Tsirelson's bound for a Bell operator with 5 + 4 observables

Hermitian operators Aᵢ on one system and Bⱼ on another all square to 1. Let E₀ be the least mean of H over all such operators and all states. Does the bound for numbers ±1 still hold?
  (a) H = A₁(B₁ + B₂ + B₃) + A₂(2B₁ + B₂ − 2B₃) + A₃(B₁ − B₃) + A₄(2B₂ + B₄) + A₅(2B₃ + B₄)
  (b) H = A₁(3B₁ + B₂ + 2B₃) + A₂(B₁ + B₂ − B₃) + A₃(3B₁ − B₃) + A₄(3B₂ + 2B₄) + A₅(2B₃ − B₄)
  (c) H = A₁(2B₁ + B₂ + 2B₃) + A₂(B₁ + 2B₂ − B₃) + A₃(2B₁ − 2B₃) + A₄(2B₂ + 2B₄) + A₅(B₃ + B₄)

Bounds are rounded outwards (lower ones down, upper ones up). Percentages come from the rounded numbers as printed.

(a) Write H = Σ AᵢCᵢ. With numbers ±1, the best A's give −Σ|Cᵢ|, and B₁ = 1 loses nothing. The signs of the B's give Σ|Cᵢ| = 10 for ++++, 6 for +++−, 12 for ++−+, 12 for ++−−, 6 for +−++, 6 for +−+−, 8 for +−−+, 12 for +−−−. So classically H ≥ −12.

For operators, with braces for anticommutators,
  C₁² = 3 + {B₁, B₂} + {B₁, B₃} + {B₂, B₃}
  C₂² = 9 + 2{B₁, B₂} − 4{B₁, B₃} − 2{B₂, B₃}
  C₃² = 2 − {B₁, B₃}
  C₄² = 5 + 2{B₂, B₄}
  C₅² = 5 + 2{B₃, B₄}
Weights are chosen roughly in proportion to 1/√⟨Cᵢ²⟩ at a numerical minimum of ⟨H⟩. The anticommutators cancel or fit into squares: W = 5C₁² + 2C₂² + 5C₃² + 3C₄² + 3C₅² = 73 + 9{B₁, B₂} − 8{B₁, B₃} + {B₂, B₃} + 6{B₂, B₄} + 6{B₃, B₄} = 115 − [(1/2)(−3B₂ − 3B₃ + 4B₄)² + (1/22)(16B₁ − 11B₂ + 11B₃)² + (−B₁ + B₂)² + (4/11)B₁²] ≤ 115. As ⟨AᵢCᵢ⟩² ≤ ⟨Cᵢ²⟩, Cauchy–Schwarz gives ⟨H⟩² ≤ (1/5 + 1/2 + 1/5 + 1/3 + 1/3)·115 = 1081/6, and E₀ ≥ −13.4227.

In a singlet, spin components along unit vectors a and b have the mean product −a·b, so an Aᵢ along Cᵢ gives minus its length. With Pauli matrices Z and X, take B₁ = Z, B₂ = (4/5)Z + (3/5)X, B₃ = −(4/5)Z + (3/5)X, B₄ = X. Then
  C₁ = Z + (6/5)X, of length √61/5
  C₂ = (22/5)Z − (3/5)X, of length √493/5
  C₃ = (9/5)Z − (3/5)X, of length 3√10/5
  C₄ = (8/5)Z + (11/5)X, of length √185/5
  C₅ = −(8/5)Z + (11/5)X, of length √185/5
and ⟨H⟩ ≤ −13.3407, which breaks the classical bound.

Hence −13.4227 ≤ E₀ ≤ −13.3407, a gap of 6.1% of the trial state's violation of the classical bound (13.3407 − 12 = 1.3407).

(b) The signs of the B's give Σ|Cᵢ| = 15 for ++++, 13 for +++−, 17 for ++−+, 11 for ++−−, 9 for +−++, 15 for +−+−, 9 for +−−+, 11 for +−−−. So classically H ≥ −17.

For operators,
  C₁² = 14 + 3{B₁, B₂} + 6{B₁, B₃} + 2{B₂, B₃}
  C₂² = 3 + {B₁, B₂} − {B₁, B₃} − {B₂, B₃}
  C₃² = 10 − 3{B₁, B₃}
  C₄² = 13 + 6{B₂, B₄}
  C₅² = 5 − 2{B₃, B₄}
Then W = 4C₁² + 6C₂² + 4C₃² + 3C₄² + 5C₅² = 178 + 18{B₁, B₂} + 6{B₁, B₃} + 2{B₂, B₃} + 18{B₂, B₄} − 10{B₃, B₄} = 258 − [2(3B₁ − 3B₂ − B₃)² + (1/5)(−8B₂ + 5B₃ + 10B₄)² + 2(−B₂ + B₄)² + (1/5)B₂²] ≤ 258. So ⟨H⟩² ≤ (1/4 + 1/6 + 1/4 + 1/3 + 1/5)·258 = 1548/5, and E₀ ≥ −17.5955.

Take B₁ = Z, B₂ = (12/13)Z + (5/13)X, B₃ = −(5/13)Z − (12/13)X, B₄ = (4/5)Z + (3/5)X. Then
  C₁ = (41/13)Z − (19/13)X, of length √2042/13
  C₂ = (30/13)Z + (17/13)X, of length √1189/13
  C₃ = (44/13)Z + (12/13)X, of length 4√130/13
  C₄ = (284/65)Z + (153/65)X, of length √104065/65
  C₅ = −(102/65)Z − (159/65)X, of length 3√3965/65
and ⟨H⟩ ≤ −17.5058, which breaks the classical bound.

Hence −17.5955 ≤ E₀ ≤ −17.5058, a gap of 18% of the trial state's violation of the classical bound (17.5058 − 17 = 0.5058).

(c) The signs of the B's give Σ|Cᵢ| = 13 for ++++, 7 for +++−, 13 for ++−+, 11 for ++−−, 7 for +−++, 9 for +−+−, 5 for +−−+, 11 for +−−−. So classically H ≥ −13.

For operators,
  C₁² = 9 + 2{B₁, B₂} + 4{B₁, B₃} + 2{B₂, B₃}
  C₂² = 6 + 2{B₁, B₂} − {B₁, B₃} − 2{B₂, B₃}
  C₃² = 8 − 4{B₁, B₃}
  C₄² = 8 + 4{B₂, B₄}
  C₅² = 2 + {B₃, B₄}
Then W = C₁² + C₂² + C₃² + C₄² + 2C₅² = 35 + 4{B₁, B₂} − {B₁, B₃} + 4{B₂, B₄} + 2{B₃, B₄} = 53 − [(B₁ + B₃ − 2B₄)² + 2(B₁ − 2B₂ + B₄)²] ≤ 53. So ⟨H⟩² ≤ (1 + 1 + 1 + 1 + 1/2)·53 = 477/2, and E₀ ≥ −3√106/2 ≥ −15.4435.

Take B₁ = Z, B₂ = (12/13)Z + (5/13)X, B₃ = −(5/13)Z + (12/13)X, B₄ = (3/5)Z + (4/5)X. Then
  C₁ = (28/13)Z + (29/13)X, of length 5√65/13
  C₂ = (42/13)Z − (2/13)X, of length 2√442/13
  C₃ = (36/13)Z − (24/13)X, of length 12√13/13
  C₄ = (198/65)Z + (154/65)X, of length 22√130/65
  C₅ = (14/65)Z + (112/65)X, of length 14√65/65
and ⟨H⟩ ≤ −15.2590, which breaks the classical bound.

Hence −15.4435 ≤ E₀ ≤ −15.2590, a gap of 8.2% of the trial state's violation of the classical bound (15.259 − 13 = 2.259).